Density-matrix bounds for SbO as its bond stretches, (7e, 6o)

The bond length is set to r = 1.6, 1.83, 2.2, 2.7, 3.1, 3.7 and 4.6 Å. At each point H is the Coulomb Hamiltonian of 7 electrons in the 6 natural orbitals of a ²B₁ CASSCF/def2-SVP (core potential on Sb) solution, with 12 inner orbitals (7 a₁, 1 a₂, 2 b₁, 2 b₂) kept full. This finite model is defined by its integrals in double precision, and its lower bounds say nothing about the continuum.

Orbitals at 1.83 Å (C2v labels; main atomic weights):
1 (b₁): π; O 2p 77%, Sb 5p 22%
2 (a₁): σ; O 2p 71%, Sb 5p 26%
3 (b₂): π; O 2p 71%, Sb 5p 28%
4 (b₁): π*; Sb 5p 77%, O 2p 22%
5 (b₂): π*; Sb 5p 66%, O 2p 29%
6 (a₁): σ*; Sb 5p 52%, O 2p 19%, non-valence 15%

E(r) is H's lowest doublet eigenvalue, in millihartree (mEh) from −313.962 hartree. The correlation energy will mean its depth below Φ, the high-spin determinant of these orbitals with most weight in that state. How do the lower bounds hold up along this path, and what do they prove about its shape?

Energy bounds are rounded outwards (lower ones down, upper ones up). The gaps and percentages that follow come from the printed numbers, and are rounded up where marked ≤.

⟨H⟩ is linear in the one- and two-electron density matrices (the moments), so its minimum under conditions that every state obeys is a lower bound, here certified in interval arithmetic. The minimizing moments are called the optimum. With annihilators a, occupations n = a†a and their total N, ⟨B†B⟩ ≥ 0 for any linear combination B of monomials aa (D), a†a† (Q) or a†a (G). For aaa (T1) or a†aa (T2), the three-electron terms cancel in ⟨B†B + BB†⟩ ≥ 0. With S_z = S = 1/2, the sum rules are ⟨X(N↑ − 4)⟩ = ⟨X(N↓ − 3)⟩ = ⟨XS₊⟩ = 0 for X = 1 or a†a.

Full CI gives the trial state Ψ (²B₁), which is numerically exact, so the gaps below are the lower bounds' own slack.
r | natural occupations | weight of Φ | correlation energy | E ≤
1.6 Å | 1.98 1.97 1.93 1.02 0.07 0.03 | 0.94 | 87.8 | −46.664
1.83 Å | 1.97 1.95 1.88 1.03 0.12 0.05 | 0.91 | 115 | −115.165
2.2 Å | 1.95 1.90 1.68 1.05 0.32 0.10 | 0.77 | 168 | −85.60
2.7 Å | 1.99 1.63 1.23 1.01 0.77 0.37 | 0.41 | 261 | −38.46
3.1 Å | 2.00 1.35 1.09 1.00 0.91 0.65 | 0.24 | 345 | −28.520
3.7 Å | 2.00 1.15 1.03 1.00 0.97 0.85 | 0.16 | 434 | −25.643
4.6 Å | 2.00 1.04 1.01 1.00 0.99 0.96 | 0.13 | 503 | −24.977
At 2.7 Å, 3.1 Å, 3.7 Å and 4.6 Å, Φ is a poor reference. It may lie well above the Hartree–Fock determinant, which would make the relative gaps there look smaller.

Lower bounds, with each gap as a share of the correlation energy:
r | DQ | DQG | DQG+T1 | DQG+T1+T2
1.6 Å | −393 (394%) | −49.56 (3.3%) | −48.79 (2.4%) | −46.996 (0.38%)
1.83 Å | −589 (412%) | −120.46 (4.6%) | −119.21 (3.5%) | −115.910 (0.65%)
2.2 Å | −793 (421%) | −97.27 (6.9%) | −93.98 (5.0%) | −87.72 (1.3%)
2.7 Å | −1008 (371%) | −49.68 (4.3%) | −45.18 (2.6%) | −40.86 (0.92%)
3.1 Å | −1113 (314%) | −33.58 (1.5%) | −30.449 (0.56%) | −29.146 (0.18%)
3.7 Å | −1208 (272%) | −26.736 (0.25%) | −25.787 (0.033%) | −25.680 (0.0085%)
4.6 Å | −1301 (254%) | −25.060 (0.017%) | −24.981 (0.00080%) | −24.978 (≤ 0.00020%)
mean seconds | 0.05 | 0.1 | 0.2 | 1

Next is the DQG optimum, uncertified. An eigenvalue is the least value of a condition's mean square over B with coefficients of norm 1 (– if above −10⁻⁵). At 2.2 Å, 2.7 Å and 3.1 Å another doublet is so close that the optimum may resemble a mixture of states.
r | DQG gap | largest difference from Ψ's occupations | T1 eigenvalue | T2 eigenvalue | gap closed by T1
1.6 Å | 2.896 | 0.0068 | −0.0016 | −0.0032 | 27%
1.83 Å | 5.295 | 0.016 | −0.0035 | −0.0070 | 24%
2.2 Å | 11.67 | 0.050 | −0.018 | −0.030 | 28%
2.7 Å | 11.22 | 0.23 | −0.044 | −0.053 | 40%
3.1 Å | 5.06 | 0.081 | −0.039 | −0.079 | 62%
3.7 Å | 1.093 | 0.046 | −0.072 | −0.13 | 87%
4.6 Å | 0.083 | 0.013 | −0.12 | −0.20 | 95%

At 1.83 Å, Ψ has the leading weights |222100⟩ 0.906, |220120⟩ 0.034, |121210⟩ 0.020 (digits are occupations of that point's natural orbitals, in order). The DQG optimum violates T1, for example on orbitals 2 [σ], 3 [π] and 6 [σ*]. Take B₁ = a₆↓a₃↑a₂↑ and B₂ = a₆↑a₃↓a₂↑ (braces are anticommutators).
rounded mean of | Ψ | DQG
{B₁†, B₁} = n₂↑n₃↑n₆↓ + (1−n₂↑)(1−n₃↑)(1−n₆↓) = 1 − n₂↑ − n₃↑ − n₆↓ + n₂↑n₃↑ + n₂↑n₆↓ + n₃↑n₆↓ | 0.0082 | 0.0072
{B₂†, B₂} = n₂↑n₃↓n₆↑ + (1−n₂↑)(1−n₃↓)(1−n₆↑) | 0.0019 | −0.0004
{B₁†, B₂} = [n₂↑ + (1−n₂↑)]a†₃↑a†₆↓a₆↑a₃↓ = a†₃↑a†₆↓a₆↑a₃↓ | 0.0026 | 0.0034
The last column's −0.0004 for B₂ is already impossible, and the cross term makes it worse. For B = B₁ − 2B₂, ⟨B†B + BB†⟩ = 0.0072 − 4×0.0004 − 4×0.0034 = −0.0080, against 0.0054 in Ψ. Alone, this 2×2 block gives E ≥ −120.44, closing 0.4% of the gap.

That optimum also violates T2, for example on orbitals 2 [σ], 5 [π*] and 6 [σ*]. For B = a†₅↓a₆↑a₂↑, {B†, B} = n₂↑(1−n₅↓)n₆↑ + (1−n₂↑)n₅↓(1−n₆↑) = n₅↓ − n₂↑n₅↓ + n₂↑n₆↑ − n₅↓n₆↑ has the mean 0.0010 in Ψ, but −0.0015 in that optimum. Alone, this inequality gives E ≥ −120.44, closing 0.4% of the gap.

At 2.2 Å, where the DQG gap is largest in mEh, Ψ has the leading weights |222100⟩ 0.766, |220120⟩ 0.102, |121210⟩ 0.026. The DQG optimum violates T1, for example on orbitals 1 [π] and 4 [π*]. For B = a₄↓a₄↑a₁↓, {B†, B} = n₁↓n₄↑n₄↓ + (1−n₁↓)(1−n₄↑)(1−n₄↓) = 1 − n₁↓ − n₄↑ − n₄↓ + n₁↓n₄↑ + n₁↓n₄↓ + n₄↑n₄↓ has the mean 0.005 in Ψ, but −0.010 in that optimum. Alone, this inequality gives E ≥ −97.16, closing 0.9% of the gap.

That optimum also violates T2, for example on orbitals 3 [π] and 4, 5 [π*]. For B = a†₄↑a₅↓a₃↓, {B†, B} = n₃↓(1−n₄↑)n₅↓ + (1−n₃↓)n₄↑(1−n₅↓) = n₄↑ − n₃↓n₄↑ + n₃↓n₅↓ − n₄↑n₅↓ has the mean 0.008 in Ψ, but −0.010 in that optimum. Alone, this inequality gives E ≥ −97.19, closing 0.7% of the gap.

At 4.6 Å, Ψ has the leading weights |211111⟩ 0.166, |222100⟩ 0.134, |220120⟩ 0.132. The DQG optimum violates T1, for example on orbitals 2 [σ], 3 [π], 5 [π*] and 6 [σ*]. Take B₁ = a₃↓a₂↓a₂↑ and B₂ = a₆↓a₅↓a₂↑.
rounded mean of | Ψ | DQG
{B₁†, B₁} = n₂↑n₂↓n₃↓ + (1−n₂↑)(1−n₂↓)(1−n₃↓) = 1 − n₂↑ − n₂↓ − n₃↓ + n₂↑n₂↓ + n₂↑n₃↓ + n₂↓n₃↓ | 0.331 | 0.427
{B₂†, B₂} = n₂↑n₅↓n₆↓ + (1−n₂↑)(1−n₅↓)(1−n₆↓) | 0.055 | 0.001
{B₁†, B₂} = [n₂↑ + (1−n₂↑)]a†₂↓a†₃↓a₆↓a₅↓ = a†₂↓a†₃↓a₆↓a₅↓ | 0.111 | 0.186
In the last column the cross term's size exceeds the Cauchy–Schwarz limit √(0.427×0.001) = 0.021. For B = B₁ − 2B₂, ⟨B†B + BB†⟩ = 0.427 + 4×0.001 − 4×0.186 = −0.313, against 0.107 in Ψ. Alone, this 2×2 block gives E ≥ −25.055, closing 6.0% of the gap.

One point's lower bound and another's upper bound enclose E(4.6 Å) − E(1.83 Å), which the trial energies put at 90.188.
conditions | at least | at most | width over that
DQG | −25.060 − (−115.165) = 90.105 | −24.977 − (−120.46) = 95.483 | 6.0%
DQG+T1 | −24.981 − (−115.165) = 90.184 | −24.977 − (−119.21) = 94.233 | 4.5%
DQG+T1+T2 | −24.978 − (−115.165) = 90.187 | −24.977 − (−115.910) = 90.933 | 0.83%
DQG proves that 1.83 Å is the lowest of these points in this orbital space, whereas DQ cannot rule out 1.6 Å, 2.2 Å, 2.7 Å, 3.1 Å, 3.7 Å or 4.6 Å.